Exactly solvable pieces for the SU(3) Heisenberg model on a bond-depleted simple cubic lattice, J = (1, 2/3, 1/4)

SU(3) spins, each with three colours, sit on an infinite simple cubic lattice with 1/6 of its bonds removed. Its 3D cell has eight sites (A1, A2, B1 to B4, C1, C2), and C1(0,0,1) is C1 shifted by (0,0,1) cells. Each cell's 20 bonds form three symmetry classes:
class 1, J₁ = 1: B1–C1, B1–C1(0,0,1), B2–C1, B2–C1(0,1,0), B3–C2, B3–C2(0,−1,0), B4–C2, B4–C2(0,0,−1) (making sheets)
class 2, J₂ = 2/3: A1–B1, A1–B1(0,1,0), A1–B2, A1–B2(0,0,1), A2–B3, A2–B3(0,0,−1), A2–B4, A2–B4(0,−1,0) (making sheets)
class 3, J₃ = 1/4: A1–B3, A1–B4(−1,0,0), A2–B1(1,0,0), A2–B2 (making three-site paths)
H = Σ J Pᵢⱼ counts each bond once, and Pᵢⱼ swaps two sites' colours. Bound the ground-state energy per site, e.

Decimal bounds are rounded outwards (lower ones down, upper ones up). Gaps and percentages come from the printed numbers.

Let pₖ be the mean of ⟨P⟩ over class k. The classes have 1, 1 and 1/2 bonds per site, so e = p₁ + (2/3)p₂ + (1/8)p₃. An operator inequality on a small piece, averaged over its symmetry copies, constrains p₁, p₂ and p₃ in any state. Minimizing e under such constraints gives a lower bound. A piece's sites are numbered as listed. The sum C of all swaps within a set equals Σ (column − row) over the boxes of its Young diagram, which has at most three rows, and subsets' diagrams combine by the Littlewood–Richardson rule. Diagrams are given by row lengths, in the order of the C terms.

Single bonds allow −1 ≤ p₁, p₂, p₃ ≤ 1, so e ≥ −43/24, with the optimum p = (−1, −1, −1).

Stars.
(a) On the four-arm star {A1, B1, B2, B1(0,1,0), B2(0,0,1)}, P₁₂+P₁₃+P₁₄+P₁₅ = C(1…5) − C(2…5) has minimum −2, at [2,2,1] [2,2] (C = −2, 0) and [3,1,1] [3,1] (C = 0, 2), and next −1, at [4,1] [4] (C = 5, 6). Its four bonds of class 2 give 4p₂ ≥ −2, which the last optimum's −4 violates.
(b) The four-arm star {C1, B1, B2, B1(0,0,−1), B2(0,−1,0)} has the levels of (a). Its four bonds of class 1 give 4p₁ ≥ −2, which the last optimum's −4 violates.
(c) On the five-arm star {B1, A1, C1, A1(0,−1,0), A2(−1,0,0), C1(0,0,1)}, P₁₂+P₁₃+P₁₄+P₁₅+P₁₆ = C(1…6) − C(2…6) has minimum −2, at [3,2,1] [3,2] (C = 0, 2) and [4,1,1] [4,1] (C = 3, 5), and next −1, for example at [2³] [2,2,1] (C = −3, −2). Its bonds 1–3, 1–6 (class 1), 1–2, 1–4 (class 2) and 1–5 (class 3) give 2p₁ + 2p₂ + p₃ ≥ −2, which the last optimum's −5 violates.
By (a), (b) and (c), e = (5/48)(4p₂) + (3/16)(4p₁) + (1/8)(2p₁ + 2p₂ + p₃) ≥ −5/24 − 3/8 − 1/4 = −5/6, now at p = (−1/2, −1/2, 0).

Complete multipartite pieces.
(d) On the square {A1, A2, B2, B3} (opposite corners first), P₁₃+P₁₄+P₂₃+P₂₄ = C(1…4) − C(3,4) − C(1,2) has minimum −2, at [2,1,1] [2] [1,1] (C = −2, 1, −1) and [2,2] [2] [2] (C = 0, 1, 1), up to swapping like groups of sites, and next 0, for example at [2,1,1] [1,1] [1,1] (C = −2, −1, −1). Its bonds 1–3, 2–4 (class 2) and 1–4, 2–3 (class 3) give 2p₂ + 2p₃ ≥ −2, which the last optimum's −1 satisfies.
They gain nothing, as p = (−1/2, −1/2, 0) still satisfies both inequalities kept for these pieces. The other is 2p₁ + 2p₂ ≥ −2, from equal weights on the square {A1, C1, B1, B2} (opposite corners first).

Trial states give upper bounds.
A group of n sites, antisymmetrized in n colours, has P = −1 inside. Between groups of n and m sites with s colours in common, ⟨P⟩ = s/(nm).
Colour {A1, B1(0,1,0)} with 1,2, {A2, B4(0,−1,0)} with 2,3, {B1, A1(0,−1,0)} with 1,2, {B2, C1} with 1,3, {B3, C2} with 1,2, {B4, A2(0,1,0)} with 2,3, {B2(0,0,1), C1(0,0,1)} with 2,3 and {B3(0,0,1), C2(0,0,1)} with 1,3, and repeat by (1,0,0), (1,−1,1) and (0,1,1). Then p₁ = (4 × (−1) + 12 × 1/4)/16 = −1/16, p₂ = (4 × (−1) + 8 × 1/4 + 4 × 1/2)/16 = 0 and p₃ = (6 × 1/4 + 2 × 1/2)/8 = 5/16, so e ≤ −3/128 < −0.0234.
Colour {A1, A2(0,0,1), B2(0,0,1)} with 1,2,3, {A2} with 1, {B1, B1(0,0,1), C1(0,0,1)} with 1,2,3, {B2, A1(0,0,−1), C1(0,1,0)} with 1,2,3, {B3, C2, B4(0,0,1)} with 1,2,3 and {B4, C2(0,0,−1), B3(0,1,−1)} with 1,2,3, and repeat by (1,0,0), (1,−1,2) and (0,1,0). Then p₁ = (7 × (−1) + 9 × 1/3)/16 = −1/4, p₂ = (2 × (−1) + 14 × 1/3)/16 = 1/6 and p₃ = (−1 + 7 × 1/3)/8 = 1/6, so e ≤ −17/144 < −0.1180.
Random colours have e = 43/72, and the second state gains 103/144 on that.

Each row keeps the pieces above it, except in the last column. Gaps run from the exact fractions above to the −17/144 of the second state, relative to that gain.
pieces added | inequalities kept for these pieces (the strongest for each left side) | e ≥ | gap | e ≥ from these and single bonds
single bonds | 6 | −1.7917 | 234% | −1.7917
stars | 16 | −0.8334 | 100% | −0.8334
complete multipartite pieces | 2 | −0.8334 | 100% | −1.1250
The last column also rests on:
  for complete multipartite pieces, e = (11/24)p₁ + (1/16)(2p₂ + 2p₃) + (13/48)(2p₁ + 2p₂) ≥ −11/24 − 1/8 − 13/24 = −9/8
Of the inequalities kept in all rows together, 13 aren't printed above, as no bound in the table needs them.

So −0.8334 ≤ e ≤ −0.1180. The second state leaves slack 8/3 in (a), 1 in (b) and 2 in (c). Multiplied by 5/48, 3/16 and 1/8, that is 39%, 26% and 35% of the gap of 103/144. With e ≤ −17/144, single bonds and the lettered inequalities force −0.500 ≤ p₁ ≤ 0.278; −0.500 ≤ p₂ ≤ 0.761.

With unweighted pieces alone, the bound depends on the number of colours as follows:
colours | inequalities that decide | e ≥
2 | 4p₂ ≥ −1 (four-arm star); 4p₁ ≥ −1 (four-arm star); 2p₁ + 2p₂ + p₃ ≥ −1 (five-arm star) | −5/12
3 | 4p₂ ≥ −2 (four-arm star); 4p₁ ≥ −2 (four-arm star); 2p₁ + 2p₂ + p₃ ≥ −2 (five-arm star) | −5/6
4 | 4p₂ ≥ −3 (four-arm star); 4p₁ ≥ −3 (four-arm star); 2p₁ + 2p₂ + p₃ ≥ −3 (five-arm star) | −5/4
5 | p₁ ≥ −1 (bond); p₂ ≥ −1 (bond); 2p₁ + 2p₂ + p₃ ≥ −4 (five-arm star) | −5/3
6 | p₁ ≥ −1 (bond); p₂ ≥ −1 (bond); 4p₂ + 2p₃ ≥ −5 (six-arm star) | −83/48
8 | p₁ ≥ −1 (bond); p₂ ≥ −1 (bond); p₃ ≥ −1 (bond) | −43/24